Effective mass along ∇y from the ground state's density, in a face-centred orthorhombic lattice with space group Fdd2

In the infinite continuum, H = −∇² + (∇²√ρ)/√ρ has ground state √ρ, where

ρ = 1 + 0.25 C₁ − 0.35 C₂
C₁ = cos(x + y) cos z + cos(x − y) sin z
C₂ = cos 2y cos 2z

The coordinates are the phases of the reciprocal basis vectors, in which ∇² = ∂x² + 0.75∂y² + 1.25∂z². For small k along ∇y the lowest band is φ|k|². Bound φ = m/m*, which is also a mean-field condensate's superfluid fraction at this density.

Bounds are rounded outwards (lower ones down, upper ones up). Percentages come from the printed numbers.

For periodic u, the state √ρ exp(iκ(y + u)) has energy κ²J, where J = ⟨ρ|∇(y + u)|²⟩ is a mean over the cell. The best u is exact to order κ², so φ = min J/0.75. Subdividing the cell proves 0.38 ≤ ρ ≤ 1.62, so φ ≥ 0.38. By Cauchy–Schwarz, any conserved current also gives a lower bound. A uniform one gives φ ≥ 1/⟨1/ρ⟩ ≥ 0.92, and straight streamlines (Leggett) the mean of each line's harmonic mean, φ ≥ 0.93. At fixed y, ρ averages to 1, so no u(y) improves on φ ≤ 1.

Any u has a residual r = ∇·ρ∇(y + u), and correcting it would lower J by exactly ⟨r (−∇·ρ∇)⁻¹ r⟩. Replacing ρ there by its extremes puts the minimum between J − R/0.38 and J − R/1.62, where R = ⟨r (−∇²)⁻¹ r⟩. These eleven waves are needed, with −∇²f = tf:

wave | t | mean square
f₁ = sin(x + y) cos z − sin(x − y) sin z | 3 | 1/2
f₂ = sin 2y cos 2z | 8 | 1/4
f₃ = sin(x + y) sin z + sin(x − y) cos z | 3 | 1/2
f₄ = cos 2x sin 2y | 7 | 1/4
f₅ = sin 2y sin 2z | 8 | 1/4
f₆ = sin(x + 3y) cos z + sin(x − 3y) sin z | 9 | 1/2
f₇ = sin 2x cos 2y cos 2z | 12 | 1/8
f₈ = sin 4y | 12 | 1/2
f₉ = sin(x + y) sin 3z − sin(x − y) cos 3z | 13 | 1/2
f₁₀ = sin(x + 3y) cos 3z − sin(x − 3y) sin 3z | 19 | 1/2
f₁₁ = sin 4y cos 4z | 32 | 1/4

∇y·∇C₁ = −0.75 f₁ and ∇y·∇C₂ = −1.5 f₂. So u = 0 has r = −0.1875 f₁ + 0.525 f₂ and R = 0.1875²×(1/2)/3 + 0.525²×(1/4)/8 ≈ 0.01447, giving 0.949 ≤ φ ≤ 0.989. Next vary u in f₁ and f₂.

−∇·(C₁∇f₁) = (7/4) f₄ + 2 f₅ + 3 f₇
−∇·(C₂∇f₁) = −(1/4) f₃ + (1/2) f₆ − f₉ + (7/4) f₁₀
−∇·(C₁∇f₂) = −f₃ + (7/4) f₆ + (9/4) f₉ + 3 f₁₀
−∇·(C₂∇f₂) = (3/2) f₈ + 4 f₁₁

With coefficients c₁ and c₂, J = 0.75 + 0.1875 c₁ − 0.2625 c₂ + 1.5 c₁² + 2 c₂². Near its minimum, u = −0.062 f₁ + 0.066 f₂ has J ≈ 0.73553 and
r = −0.0015 f₁ − 0.003 f₂ + 0.021925 f₃ + 0.027125 f₄ + 0.031 f₅ − 0.039725 f₆ + 0.0465 f₇ + 0.03465 f₈ − 0.015425 f₉ − 0.087475 f₁₀ + 0.0924 f₁₁.
Then R ≈ 0.000575 (its largest parts being 35% from f₁₀, 15% from f₆ and 14% from f₃), so 0.9786 ≤ φ ≤ 0.9803. The best u has the symmetry of ∇y·∇ρ, and all such waves up to a cutoff give:

symmetrized waves in u | J/0.75 ≤ | φ ≥ | φ ≤ | width/(1 − φ) | time
6 with t ≤ 8 | 0.9806 | 0.9789 | 0.9802 | 6.5% | 2 ms
15 with t ≤ 13 | 0.98029 | 0.97927 | 0.98005 | 3.9% | 1 ms
33 with t ≤ 24 | 0.97998 | 0.97969 | 0.97992 | 1.1% | 1 ms
73 with t ≤ 41 | 0.979864 | 0.979840 | 0.979858 | 0.089% | 1 ms
164 with t ≤ 71 | 0.9798545 | 0.9798509 | 0.9798536 | 0.013% | 3 ms
362 with t ≤ 121 | 0.97985286 | 0.97985279 | 0.97985284 | 0.00025% | 13 ms

So 1.02056141 ≤ m*/m ≤ 1.02056147. Second order in ρ − 1 gives 1 − 0.01447/0.75, which is provably too high, by about 4.2% of 1 − φ. Along ∇x, φ lies in [0.9892, 0.9893], so that direction is lighter. Along ∇z, φ lies in [0.9661, 0.9662], so that direction is heavier.

Changing the modulation gives:

ρ | second order | certified φ
1 + 0.125 C₁ − 0.175 C₂ | 0.9952 | [0.9951, 0.9952]
1 − 0.35 C₂ | 0.9885 | [0.9883, 0.9884]
1 + 0.25 C₁ | 0.9922 | [0.9920, 0.9921]